38 particles with the inverse-cube repulsion 1/r³ in a periodic 2D cell

38 identical classical particles lie in a periodic cell of area 38, which is a 60° rhombus. They and their images interact by v(r) = 1/r³. Enclose e₀, the least value of the energy per particle e.

Bounds, including those on the frustration, are rounded outwards (lower ones down, upper ones up). Gaps come from the printed bounds.

The edges are 6.624, 6.624, and the wave exp(2πik·x) with indices (n₁ n₂) has k² = q/32.909, where q = n₁² + n₂² − n₁n₂. Take Ewald's split v = s + w with s = ∫ exp(−τr²) τ^(1/2) dτ/Γ(3/2) over τ > π, and let a hat denote the Fourier transform. Then e = b + ½ Σ s(r) + ½ Σ m ŵ(k). The first sum is over a particle's partners and images, averaged over particles, and the second over k ≠ 0, with m = |Σ exp(2πik·x)|²/1444. The constant is b = [ŵ(0) − w(0)]/2 = 4.18879. Both sums are nonnegative, so e₀ ≥ 4.188.

A Bravais lattice fits if its reciprocal basis has integer indices with determinant ±38. The best found are:
basis | q | first three r (partners) | ½ Σ s | ½ Σ m ŵ | e, at most
(1 6) (7 4) | 31, 37 | 0.971 (2), 1.06 (2), 1.257 (2) | 0.19503 | 0.12310 | 4.50692
(6 4) (1 7) | 28, 43 | 0.922 (2), 1.143 (2), 1.22 (2) | 0.231 | 0.140 | 4.560
(4 −2) (5 7) | 28, 39 | 0.922 (2), 1.089 (2), 1.361 (2) | 0.239 | 0.145 | 4.573
(1 5) (8 2) | 21, 52 | 0.799 (2), 1.257 (2), 1.427 (2) | 0.523 | 0.275 | 4.987
The best of 304 numerical descents is lower by 0.03821. A particle's nearest partners average 0.16 at 0.93, 0.32 at 0.97, 4.58 at 1.01–1.11, 0.32 at 1.15, 0.32 at 1.16–1.17 and 0.32 at 1.22, and its verified energy gives e₀ ≤ 4.46871.

Following Delsarte and Yudin, move a function g(x) = Σ g_k cos(2πk·x)/38 from the first sum to the second. Both stay nonnegative if g lies below s summed over images and g_k ≥ −ŵ(k), and the bound rises by [g₀ − g(0)]/2. Linear programs find g, and Taylor bounds on boxes prove the inequality. Gaps are relative to the 0.280 between b and the upper bound. Unused waves have g_k = 0, so their ½ Σ m ŵ is dropped, which is listed for the best trial on the same scale. The relaxed (dual) optimum can give an unused wave an impossible m ≤ −0.002, and the first with k² < 5.5 is named.
q up to | waves | lower bound | gap | dropped | violated | seconds
9 | 36 | 4.214 | 91% | 39% | m(4 2) = −0.24 | 0.2
21 | 84 | 4.322 | 52% | 38% | m(5 5) = −0.34 | 0.1
36 | 126 | 4.340 | 46% | 34% | m(7 7) = −0.033 | 0.2
73 | 264 | 4.4449 | 8.5% | under 0.1% | m(10 6) = −0.066 | 0.2
109 | 396 | 4.4469 | 7.8% | under 0.1% | m(12 8) = −0.010 | 0.5
163 | 594 | 4.44702 | 7.7% | under 0.1% | – | 0.4
So 4.44702 ≤ e₀ ≤ 4.46871.

Some waves of the best certificate, with m averaged over those related by symmetry (uncertified; 0 means zero within the solvers' tolerance):
indices | number | q | k | ŵ | ŵ + g_k | m, relaxed | m, trial
(1 1) | 6 | 1 | 0.174 | 6.87 | 7.54 | 0 | 1×10⁻⁶
(2 1) | 6 | 3 | 0.302 | 4.08 | 4.58 | 0 | 3×10⁻⁵
(2 2) | 6 | 4 | 0.349 | 3.32 | 3.74 | 0 | 3×10⁻⁶
(4 2) | 6 | 12 | 0.604 | 0.895 | 0.940 | 0 | 0.00043
(4 3) | 12 | 13 | 0.629 | 0.776 | 0.794 | 0 | 4×10⁻⁵
(4 4) | 6 | 16 | 0.697 | 0.512 | 0.474 | 0 | 5×10⁻⁶
(5 3) | 12 | 19 | 0.760 | 0.344 | 0.277 | 0 | 0.00050
(5 4) | 12 | 21 | 0.799 | 0.266 | 0.186 | 0 | 9×10⁻⁶
(5 5) | 6 | 25 | 0.872 | 0.161 | 0.0771 | 0 | 0.0013
(6 3) | 6 | 27 | 0.906 | 0.126 | 0.0489 | 0 | 0.0012
(6 4) | 12 | 28 | 0.922 | 0.111 | 0.0364 | 0 | 0.0014
(6 5) | 12 | 31 | 0.971 | 0.0776 | 0.013 | 0 | 0.015
(6 6) | 6 | 36 | 1.046 | 0.0430 | 0 | 0.077 | 0.024
(7 4) | 12 | 37 | 1.060 | 0.0383 | 0 | 0.18 | 0.38
(7 5) | 12 | 39 | 1.089 | 0.0304 | 0 | 0.29 | 0.018
(7 6) | 12 | 43 | 1.143 | 0.0192 | 0.0033 | 0 | 0.012
(8 4) | 6 | 48 | 1.208 | 0.0109 | 0.0062 | 0 | 0.039
(7 7) | 6 | 49 | 1.220 | 0.00977 | 0.0095 | 0 | 0.0071
(8 5) | 12 | 49 | 1.220 | 0.00977 | 0.0075 | 0 | 0.021
(8 6) | 12 | 52 | 1.257 | 0.00699 | 0.011 | 0 | 0.0075
(8 7) | 12 | 57 | 1.316 | 0.00403 | 0.013 | 0 | 0.0027
Over all waves, and from unrounded values, the trial's ½ Σ (ŵ + g_k) m is 46% of the gap, with 6% from (4 2), and its pairs' s − g is the rest.

The infinite triangular crystal has e = 4.446373. This cell provably frustrates it, by between 0.00064 and 0.023 per particle.